Two-electron density-matrix bounds for quartet CrF₃, (13e, 11o)

The model geometry, chosen for the quartet, is planar D3h, with these bond lengths in Å: each Cr–F 1.72. H is the Coulomb Hamiltonian of 13 electrons in the 11 natural orbitals of a ⁴B₂ CASSCF/cc-pVDZ solution, with 19 inner orbitals (10 a₁, 3 b₁, 6 b₂) kept full. This finite model is defined by its integrals in double precision, and its lower bounds say nothing about the continuum.

Orbitals (C2v labels; main atomic weights; outer means beyond the valence shells):
1 (a₂): π(Cr–F2, Cr–F3); F2/F3 2p 95%
2 (b₁): π(Cr–F1); F1 2p 63%, F2/F3 2p 32%
3 (a₁): σ(Cr–F); F 2p 87%
4 (a₁): σ(Cr–F1); F1 2p 54%, F2/F3 2p 27%
5 (b₂): σ(Cr–F2, Cr–F3); F2/F3 2p 81%, Cr 3d 14%
6 (a₂), 7 (b₁), 8 (a₁): Cr 3d
9 (a₁), 10 (b₂), 11 (a₁): partly outer

The determinant Φ with occupations |22222111000⟩ and unpaired spins up lies at −1341.7656 hartree. E is H's lowest quartet eigenvalue, in millihartree (mEh) from there, and −E will be called the correlation energy. How closely does each positivity condition bound E, and what does it forbid?

Energy bounds are rounded outwards (lower ones down, upper ones up). The gaps and percentages that follow come from the printed numbers, and are rounded down where marked ≥.

⟨H⟩ is linear in the one- and two-electron density matrices (the moments), so its minimum under conditions that every state obeys is a lower bound, here certified in interval arithmetic. The minimizing moments are called the optimum. With annihilators a, occupations n = a†a and their total N, ⟨B†B⟩ ≥ 0 for any linear combination B of monomials aa (D), a†a† (Q) or a†a (G). For aaa (T1) or a†aa (T2), the three-electron terms cancel in ⟨B†B + BB†⟩ ≥ 0. T2′ is ⟨B†B + CC†⟩ ≥ 0, where C is of type a†aa and B adds single annihilators to it. The moments are averaged over the quartet (Ψ's below, too), and obey the sum rules ⟨S²⟩ = 15/4 and ⟨X(N − 13)⟩ = 0 for X = 1 or a†a. So the 13 electrons form 45/2 singlet and 111/2 triplet pairs, and the 9 holes 21/2 and 51/2. The 1,045 distinct moments fill blocks of these sizes.
operators | A₁ | A₂ | B₁ | B₂
D, Q, spin 0 | 24 | 14 | 14 | 14
D, Q, spin 1 | 13 | 14 | 14 | 14
G, spin 0 | 37 | 28 | 28 | 28
G, spin 1 | 37 | 28 | 28 | 28
T1, spin 1/2 | 116 | 108 | 108 | 108
T1, spin 3/2 | 33 | 44 | 44 | 44
T2, spin 1/2 | 353 | 326 | 326 | 326
T2, spin 3/2 | 149 | 152 | 152 | 152

H couples Φ by V = 129 mEh to a function with occupations |22112111101⟩ that lies Δ = 2614 above it, so those two alone reach about Δ/2 − √(V² + Δ²/4) = −6.4. Full CI (14,560 ⁴B₂ functions) gives a state Ψ with the leading weights |22222111000⟩ 0.970, |22112111101⟩ 0.0034, |22121111011⟩ 0.0034, |22202111200⟩ 0.0028, |22220111020⟩ 0.0028, |22211111110⟩ 0.0015 and occupations 1.998, 1.998, 1.984, 1.980, 1.980, 1.002, 1.002, 1.000, 0.020, 0.020, 0.016. Ψ proves E ≤ −62.136 and is numerically exact, so a lower bound's gap to that is its own slack. Among cheaper upper bounds, CISD (357 functions) gives −60.25, CISDT (2,303 functions) gives −61.16 and CISDTQ (6,881 functions) gives −62.104, with excitations counted by orbital occupations.

In the ladder, Pauli caps each spin orbital at one electron. An eigenvalue is the least value of a condition's mean square over B with coefficients of norm 1, and the last column has those below −10⁻⁵ of the next two conditions, at each optimum.
conditions | E ≥ | gap | gap over −E | seconds | eigenvalues
D | −12842 | 12779.864 | 20568% | 0.3 | Q −5.2, G −32
D+Pauli | −10051 | 9988.864 | 16076% | 0.4 | Q −1.0, G −9.6
DQ | −827 | 764.864 | 1231% | 0.4 | G −2.3, T1 −0.47
DG | −78.17 | 16.034 | 26% | 0.6 | Q −0.082, T1 −0.079
DQG | −72.85 | 10.714 | 17% | 0.7 | T1 −0.0055, T2 −0.0083
DQG+T1 | −66.24 | 4.104 | 6.6% | 1.9 | T2 −0.0030, T2′ −0.0036
DQG+T2 | −63.602 | 1.466 | 2.4% | 17 | T1 −0.00002, T2′ −0.00059
DQG+T1+T2 | −63.600 | 1.464 | 2.4% | 18 | T2′ −0.00058
DQG+T1+T2′ | −62.520 | 0.384 | 0.62% | 20 | –

D alone lets orbital 3 [σ(Cr–F)] hold 6.52 electrons, and Pauli closes 22% of the D gap.

The D+Pauli optimum violates Q, for example on orbital 1 [π(Cr–F2, Cr–F3)]. For B = a†₁↑a†₁↓, B†B = (1−n₁↑)(1−n₁↓) = 1 − n₁↑ − n₁↓ + n₁↑n₁↓ has the rounded mean 0.000 in Ψ, but −0.993 in that optimum. In all, Q closes 92% of the D+Pauli gap. Imposing this inequality alone gives E ≥ −9952, or 1.1% of the gain from Q.

The DQ optimum violates G, for example on orbitals 2 [π(Cr–F1)] and 6 [Cr 3d]. For B = a†₂↑a₆↓, B†B = (1−n₂↑)n₆↓ = n₆↓ − n₂↑n₆↓ has the mean 0.001 in Ψ, but −0.610 in that optimum. In all, G closes 99% of the DQ gap. Imposing this inequality alone gives E ≥ −820, or 0.9% of the gain from G. All of G on these 2 orbitals gives E ≥ −810, or 2.3% of that gain.

The DG optimum violates Q, for example on orbitals 1 [π(Cr–F2, Cr–F3)] and 6 [Cr 3d]. Take B₁ = a†₆↑a†₆↓ and B₂ = a†₁↑a†₁↓.
rounded mean of | Ψ | DG
B₁†B₁ = (1−n₆↑)(1−n₆↓) = 1 − n₆↑ − n₆↓ + n₆↑n₆↓ | 0.000 | −0.001
B₂†B₂ = (1−n₁↑)(1−n₁↓) = 1 − n₁↑ − n₁↓ + n₁↑n₁↓ | 0.000 | −0.005
B₁†B₂ = a₆↓a₆↑a†₁↑a†₁↓ = a†₁↑a†₁↓a₆↓a₆↑ | 0.000 | −0.033
The last column's −0.005 for B₂ is already impossible, and the cross term makes it worse. For B = B₁ + B₂, ⟨B†B⟩ = −0.001 − 0.005 − 2×0.033 = −0.072, against 0.000 in Ψ. In all, Q closes 33% of the DG gap. Imposing this 2×2 block alone gives E ≥ −77.34, or 16% of the gain from Q. All of Q on these 2 orbitals gives E ≥ −77.24, or 17% of that gain.

The DQG optimum violates T1, for example on orbitals 6 [Cr 3d] and 9 [partly outer]. For B = a₉↑a₆↓a₆↑ (braces are anticommutators), {B†, B} = n₆↑n₆↓n₉↑ + (1−n₆↑)(1−n₆↓)(1−n₉↑) = 1 − n₆↑ − n₆↓ − n₉↑ + n₆↑n₆↓ + n₆↑n₉↑ + n₆↓n₉↑ has the rounded mean 0.000 in Ψ, but −0.003 in that optimum. In all, T1 closes 62% of the DQG gap. Imposing this inequality alone gives E ≥ −72.82, or 0.5% of the gain from T1. All of T1 on these 2 orbitals gives E ≥ −72.82, or 0.5% of that gain.

The DQG optimum violates T2, for example on orbitals 4 [σ(Cr–F1)] and 7 [Cr 3d]. For B = a†₄↓a₇↓a₇↑, {B†, B} = (1−n₄↓)n₇↑n₇↓ + n₄↓(1−n₇↑)(1−n₇↓) = n₄↓ − n₄↓n₇↑ − n₄↓n₇↓ + n₇↑n₇↓ has the mean 0.0006 in Ψ, but −0.0019 in that optimum. In all, T2 closes 86% of the DQG gap. Imposing this inequality alone gives E ≥ −72.83, or 0.2% of the gain from T2. All of T2 on these 2 orbitals gives E ≥ −72.83, or 0.2% of that gain.

The DQG+T1 optimum violates T2, for example on orbitals 1 [π(Cr–F2, Cr–F3)], 3 [σ(Cr–F)] and 6, 8 [Cr 3d]. Take B₁ = a†₆↓a₈↑a₃↓ and B₂ = a†₁↓a₈↓a₈↑.
rounded mean of | Ψ | DQG+T1
{B₁†, B₁} = n₃↓(1−n₆↓)n₈↑ + (1−n₃↓)n₆↓(1−n₈↑) = n₆↓ − n₃↓n₆↓ + n₃↓n₈↑ − n₆↓n₈↑ | 0.33286 | 0.33347
{B₂†, B₂} = (1−n₁↓)n₈↑n₈↓ + n₁↓(1−n₈↑)(1−n₈↓) | 0.00021 | −0.00001
{B₁†, B₂} = [n₈↑ + (1−n₈↑)]a†₁↓a†₃↓a₈↓a₆↓ = a†₁↓a†₃↓a₈↓a₆↓ | −0.00203 | −0.00585
The last column's −0.00001 for B₂ is already impossible, and the cross term makes it worse. For B = B₁ + 35B₂, ⟨B†B + BB†⟩ = 0.33347 − 1225×0.00001 − 70×0.00585 = −0.08828, against 0.44801 in Ψ. In all, T2 closes 64% of the DQG+T1 gap. Imposing this 2×2 block alone gains next to nothing. All of T2 on these 4 orbitals gains next to nothing.

T2′ closes 74% of the DQG+T1+T2 gap. Its eigenvalue −0.00058 at that optimum belongs to B = 0.93 a₁₁↑ + …

The optima's moments, here and above, are uncertified. In this selection, n with no arrow counts both spins, and S is an orbital's spin.
rounded mean of | Ψ | DQG+T1+T2′ | DQG+T1 | DQG | DQ
n₁, n₂ | 1.998 | 1.998 | 1.997 | 1.997 | 1.478
n₃ | 1.984 | 1.984 | 1.984 | 1.981 | 1.791
n₄, n₅ | 1.980 | 1.980 | 1.980 | 1.977 | 1.742
n₆, n₇ | 1.002 | 1.002 | 1.000 | 1.002 | 1.002
n₈ | 1.000 | 1.001 | 1.002 | 1.001 | 1.164
n₉, n₁₀ | 0.020 | 0.020 | 0.022 | 0.023 | 0.542
n₁₁ | 0.016 | 0.016 | 0.017 | 0.019 | 0.517
a†₉↑a†₉↓a₄↓a₄↑ | −0.053 | −0.053 | −0.053 | −0.061 | −0.110
a†₁₁↑a†₁₁↓a₃↓a₃↑ | −0.028 | −0.028 | −0.028 | −0.041 | −0.089
a†₉↑a†₉↓a₃↓a₃↑ | −0.027 | −0.027 | −0.027 | −0.034 | 0.014
S₆·S₈ | 0.249 | 0.249 | 0.248 | 0.249 | −0.001
S₆·S₇ | 0.249 | 0.249 | 0.249 | 0.249 | 0.067

So −62.520 ≤ E ≤ −62.136. CISD provably holds at least 60.25/72.85 ≥ 82.7% of the correlation energy by DQG, and 60.25/62.520 ≥ 96.3% by DQG+T1+T2′.